The transverse-field Ising model on a triangle between two hexagons, at Γ = 3

With Pauli matrices on 15 sites, H = C − Γ Σ Xᵢ and C = Σ J ZᵢZⱼ over 24 bonds:
J = −1 on the path 1–2–…–6, the path 7–8–…–12, 1–3, 1–5, 1–6, 2–13, 3–5, 4–14, 6–15, 7–9, 7–11, 7–12, 8–13, 9–11, 10–14, 12–15
Bound the lowest energy E₀.

Bounds are rounded outwards (lower ones down, upper ones up), and the values g(b) are rounded down before they are summed. Errors come from the printed bounds.

C is least, −24, in 2 configurations, such as all up. So −24 − 15×3 = −69 ≤ E₀ ≤ −45, the energy with every X = 1. Give each site half of its bonds' energy, of size at most ½Σ|J|. Xᵢ anticommutes with that, so E₀ ≥ −3×√(3² + 1²) − 6×√(3² + 1.5²) − 6×√(3² + 2²) ≥ −51.245.

No off-diagonal element is positive, so E₀ ≥ min Hψ/ψ over configurations, for any ψ > 0 (Barta). Take ψ = r^(C/2) with r = 0.837. If flipping site i raises C by 2bᵢ, then Hψ/ψ = Σ g(bᵢ) with g(b) = −b/2 − 3×0.837ᵇ, which is at least −3.473 at b = 4, −3.26 at 3, −3.102 at 2, −3.011 at 1, −3 at 0, −3.085 at −1, −3.283 at −2, −3.617 at −3, −4.113 at −4. The worst configuration at each value of C:
C | configurations | down spins of the worst | Hψ/ψ
−24 | 2 | {} | 6g(4) + 6g(3) + 3g(2) ≥ −49.704
−20 | 6 | {13} | 6g(4) + 4g(3) + 2g(2) + 2g(1) + g(−2) ≥ −49.387
−18 | 40 | {2} | 4g(4) + 5g(3) + 4g(2) + g(0) + g(−3) ≥ −49.217
−16 | 72 | {1} | 3g(4) + 4g(3) + 5g(2) + 2g(1) + g(−4) ≥ −49.104
−14 | 168 | {4,13} | 4g(4) + 3g(3) + 3g(2) + 2g(1) + g(0) + g(−2) + g(−3) ≥ −48.9
−12 | 408 | {2,8} | 2g(4) + 4g(3) + 6g(2) + g(−2) + 2g(−3) ≥ −49.115
−10 | 744 | {1,4} | 3g(4) + 3g(3) + 2g(2) + 2g(1) + 3g(0) + g(−3) + g(−4) ≥ −49.155
−8 | 1308 | {1…10,12,13} | 3g(4) + 2g(3) + 3g(2) + 2g(1) + 2g(−1) + 2g(−2) + g(−4) ≥ −49.116
−6 | 2216 | {1,4,13} | 3g(4) + 2g(3) + g(2) + 2g(1) + 3g(0) + g(−1) + g(−2) + g(−3) + g(−4) ≥ −49.161
−4 | 3348 | {1,3,4,6,13} | 3g(4) + 2g(3) + g(1) + 4g(0) + 2g(−1) + g(−2) + g(−3) + g(−4) ≥ −49.133
−2 | 4536 | {1…7,9,10,12,13} | 3g(4) + g(3) + 2g(1) + 3g(0) + 2g(−1) + 2g(−2) + g(−3) + g(−4) ≥ −49.167
0 | 5352 | {1,2,3,4,6…10,12,13} | 2g(3) + 5g(2) + 4g(−1) + 2g(−2) + 2g(−4) ≥ −49.162
2 | 5304 | {1,3,4,6,10,13} | g(4) + g(3) + 2g(2) + g(1) + 3g(0) + 2g(−1) + 2g(−2) + 2g(−3) + g(−4) ≥ −49.031
4 | 4344 | {1,3…7,9,10,12,13} | g(4) + 2g(2) + 2g(1) + 2g(0) + 2g(−1) + 3g(−2) + 2g(−3) + g(−4) ≥ −49.065
6 | 2872 | {1,2,3,4,6,7,9,10,12,13} | g(3) + 2g(2) + 3g(0) + 4g(−1) + 2g(−2) + g(−3) + 2g(−4) ≥ −49.213
8 | 1458 | {1,4,7,10,13} | g(2) + 2g(1) + 4g(0) + 2g(−1) + 2g(−2) + 2g(−3) + 2g(−4) ≥ −49.32
10 | 504 | {1,3,4,6,7,10,13} | g(1) + 5g(0) + 3g(−1) + 2g(−2) + 2g(−3) + 2g(−4) ≥ −49.292
12 | 86 | {1,3,4,6,7,9,10,12,13} | 4g(0) + 4g(−1) + 3g(−2) + 2g(−3) + 2g(−4) ≥ −49.649
So Barta's bound is E₀ ≥ −49.704.

The eigenvector certifies −47.51288 ≤ E₀ ≤ −47.51287. It has mean X ≈ 0.93, and weight ≈ 0.0059 on the 2 minima of C. Optimized Barta and Rayleigh bounds, with sizes counted after symmetry, and errors from that upper end relative to the 2.51287 that it gains below −45:
  log ψ ∝ C (1 parameter): −49.673 (86%) and −47.447 (2.6%)
  a weight per bond (3 parameters): −49.545 (81%) and −47.456 (2.3%)
  + ZᵢZⱼ at distance 2 (7 parameters, 0.2 s): −48.248 (29%) and −47.5080 (0.19%)
  + all ZᵢZⱼ (15 parameters, 0.3 s): −47.857 (14%) and −47.5111 (0.070%)
  + any function of each bᵢ (18 parameters, 0.3 s): −47.619 (4.2%) and −47.5127 (<0.01%)
Minimizing ⟨H⟩ subject only to ⟨O†O⟩ ≥ 0 needs no enumeration. It gives −47.674 (6.4%; 48 moments, 0.3 s) with O spanned by 1 and single Paulis, −47.674 (6.4%; 102 moments) with bond ZZ too and −47.5187 (0.23%; 650 moments, 1 s) with all bond strings.

The two simple lower bounds at other fields, each retuned:
Γ | anticommutation ≥ | r | Barta ≥ | E₀ ≤
0.25 | −24.31 | 0.424 | −24.30 | −24.15
1 | −28.48 | 0.624 | −27.54 | −26.51
10 | −152.01 | 0.9498 | −151.31 | −150.63